Slowest relaxation of collisions that conserve two charges

N particles react by
A + C ⇌ 2B, k = 4 forward, 3 back
A + E ⇌ B + D, k = 1 forward, 1 back
B + E ⇌ C + D, k = 3 forward, 4 back
at rates k·nn′/N, or k·n(n − 1)/N for like reactants. Bound the master equation's least nonzero decay rate Δ, over all compositions, as N → ∞.

All bounds are rounded outwards (lower ones down, upper ones up). The percentage width comes from the printed bounds.

Write dp/dt = −Hp/N. Detailed balance holds at A:B:C:D:E = 3:2:1:3:2, so H is similar to a sum of positive terms hᵢⱼ, one for each pair of particles. It conserves n(B) + 2n(C) − n(D) and n(B) + 2n(C) + n(E). Two particles: H = [[4,−6], [−4,6]] on AC,BB; H = [[1,−1], [−1,1]] on AE,BD; H = [[3,−4], [−3,4]] on BE,CD; and H = 0 on any other pair. So a pair term has norm 10.

Upper bounds. The fractions obey a′ = −4ac − ae + 3b² + bd, b′ = 8ac + ae − 6b² − bd − 3be + 4cd, c′ = −4ac + 3b² + 3be − 4cd, d′ = ae − bd + 3be − 4cd, e′ = −ae + bd − 3be + 4cd. Near an equilibrium, linear observables are eigenfunctions up to an error of order 1/√N, so each nonzero eigenvalue x of the linearized dynamics is at least Δ. Among the species present, its matrix is minus the Jacobian. For absent species it is instead minus the rate matrix of one such particle in that background, which counts as lost when a reaction leaves two of them. A search for equilibria with low x gave these examples. By composition A:B:C:D:E,
1:0:0:0:0 has [[0,0,0,0,0], [0,0,0,0,0], [0,0,4,0,0], [0,0,0,0,0], [0,0,0,0,1]], x³(x − 1)(x − 4) = 0, so Δ ≤ 1.
0:0:0:1:0 has [[0,0,0,0,0], [0,1,0,0,0], [0,0,4,0,0], [0,0,0,0,0], [0,0,0,0,0]], x³(x − 1)(x − 4) = 0, so Δ ≤ 1.
0:0:0:0:1 has [[1,0,0,0,0], [0,3,0,0,0], [0,0,0,0,0], [0,0,0,0,0], [0,0,0,0,0]], x³(x − 1)(x − 3) = 0, so Δ ≤ 1.
1:0:0:1:0 has [[0,0,0,0,0], [0,1,0,0,−1], [0,0,8,0,0], [0,0,0,0,0], [0,−1,0,0,1]]/2, x³(x − 1)(x − 4) = 0, so Δ ≤ 1.
0:0:0:3:4 has [[4,−3,0,0,0], [−4,15,−12,0,0], [0,−12,12,0,0], [0,0,0,0,0], [0,0,0,0,0]]/7, x³(49x² − 217x + 132) = 0, so Δ ≤ (31 − √433)/14 ≤ 0.7280.
27:6:1:162:36 has [[40,−198,108,−6,27], [−44,342,−864,2,−9], [4,−144,756,4,−18], [−36,54,648,10,−45], [36,−54,−648,−10,45]]/232, x³(6728x² − 34597x + 26933) = 0, so Δ ≤ 0.9564.

Lower bounds. H² sums products of pair terms that coincide (≥ 0), share one particle (T) or are disjoint (R ≥ 0). If T + tR ≥ κH for n particles and some fixed t, averaging over the n-subsets of N particles gives T + tR(n − 3)/(N − 3) ≥ κH(N − 2)/(n − 2). For large N the left side is at most H², so Δ ≥ κ/(n − 2). For n = 3, κ is the least generalized eigenvalue away from the zero mode. On the classes of connected states on which H acts, leaving out repeated spectra:
AAC,ABB: H = [[8,−6], [−8,6]], T = [[32,−24], [−32,24]], κ = 4
AAE,ABD: H = [[2,−1], [−2,1]], T = [[2,−1], [−2,1]], κ = 1
ABC,BBB: H = [[4,−18], [−4,18]], T = [[48,−216], [−48,216]], κ = 12
ABE,ACD,BBD: H = [[4,−4,−2], [−3,8,−6], [−1,−4,8]], T = [[7,−12,4], [−9,32,−30], [2,−20,26]], 5κ² − 28κ + 29 = 0, κ = (14 − √51)/5
ACE,BBE,BCD: H = [[5,−6,−1], [−4,12,−4], [−1,−6,5]], T = [[8,−36,16], [−24,90,−36], [16,−54,20]], 6κ² − 43κ − 24 = 0, κ = (43 − 5√97)/12
AEE,BDE,CDD: H = [[2,−1,0], [−2,4,−8], [0,−3,8]], T = [[2,−4,8], [−8,19,−40], [6,−15,32]], κ² − 5κ + 1 = 0, κ = (5 − √21)/2
BEE,CDE: H = [[6,−4], [−6,4]], T = [[18,−12], [−18,12]], κ = 3
That proves nothing.
For n = 4, t = 1, κ is the least generalized eigenvalue away from the zero mode. On the worst classes of connected states on which H acts, leaving out repeated spectra:
AAAE,AABD: H = [[3,−1], [−3,1]], T + R = [[6,−2], [−6,2]], κ = 2
AABE,AACD,ABBD: H = [[5,−4,−2], [−3,12,−6], [−2,−8,8]], T + R = [[16,−24,2], [−18,96,−54], [2,−72,52]], κ² − 11κ + 23 = 0, κ = (11 − √29)/2
AACE,ABBE,ABCD,BBBD: H = [[10,−6,−1,0], [−8,13,−4,−3], [−2,−6,9,−18], [0,−1,−4,21]], T + R = [[66,−72,7,36], [−96,140,−40,−24], [14,−60,109,−342], [16,−8,−76,330]], 47κ³ − 1394κ² + 11467κ − 20284 = 0, κ = 2.426
AAEE,ABDE,ACDD,BBDD: H = [[4,−1,0,0], [−4,5,−8,−4], [0,−3,12,−6], [0,−1,−4,10]], T + R = [[12,−7,8,4], [−28,32,−64,−4], [12,−24,96,−60], [4,−1,−40,60]], 2κ³ − 31κ² + 137κ − 152 = 0, κ = 1.677
ABCE,ACCD,BBBE,BBCD: H = [[8,−8,−18,−2], [−3,16,0,−6], [−4,0,27,−4], [−1,−8,−9,12]], T + R = [[99,−120,−432,84], [−45,192,108,−102], [−96,64,594,−120], [42,−136,−270,138]], 23κ³ − 894κ² + 9447κ − 26730 = 0, κ = 4.582
ABEE,ACDE,BBDE,BCDD: H = [[8,−4,−2,0], [−6,9,−6,−2], [−2,−4,14,−8], [0,−1,−6,10]], T + R = [[46,−32,−16,24], [−48,61,−54,14], [−16,−36,166,−128], [18,7,−96,90]], 29κ³ − 620κ² + 3514κ − 4207 = 0, κ = 1.631
ACCE,BBCE,BCCD: H = [[9,−6,−1], [−8,12,−8], [−1,−6,9]], T + R = [[48,−60,32], [−80,138,−104], [32,−78,72]], 10κ² − 143κ + 304 = 0, κ = 2.598
ACEE,BBEE,BCDE,CCDD: H = [[6,−6,−1,0], [−4,18,−4,0], [−2,−12,8,−16], [0,0,−3,16]], T + R = [[18,−72,12,16], [−48,252,−72,64], [24,−216,111,−272], [6,36,−51,192]], 7κ³ − 189κ² + 1245κ − 450 = 0, κ = 0.3834
ADEE,BDDE,CDDD: H = [[2,−2,0], [−2,5,−12], [0,−3,12]], T + R = [[4,−10,24], [−10,40,−120], [6,−30,96]], κ² − 10κ + 10 = 0, κ = 5 − √15
AEEE,BDEE,CDDE: H = [[3,−1,0], [−3,7,−8], [0,−6,8]], T + R = [[6,−8,8], [−24,56,−64], [18,−48,56]], (κ − 1)(κ − 8) = 0, κ = 1
So Δ ≥ 0.191.

Lower bounds on Δ as n grows. Knabe's version uses only the n-particle gap ε and the pair term's norm, and the other columns are κ/(n − 2):
n | largest matrix | gap ε of H ≥ | Knabe (ε − 10)/(n − 2) | t = 0 | t = 1 | t = 100 | seconds
3 | 3 | 2.641 | none | fails (≈ −0.52) | fails (≈ −0.52) | fails (≈ −0.52) | 0.02
4 | 4 | 3.432 | none | 0.131 | 0.191 | 0.269 | 0.1
5 | 6 | 4.134 | none | 0.419 | 0.495 | 0.569 | 0.2
7 | 9 | 5.607 | none | 0.635 | 0.635 | 0.635 | 0.5
10 | 16 | 7.794 | none | 0.668 | 0.668 | 0.668 | 1
15 | 31 | 11.44 | 0.110 | 9/13 | 9/13 | 9/13 | 3

So 9/13 ≤ Δ ≤ 0.7280, a width of 4.9% of the upper bound. A worst state (uncertified) at n = 15, t = 100 has mean composition 5:<1:1:37:57%, against 0:0:0:43:57% for the best equilibrium above.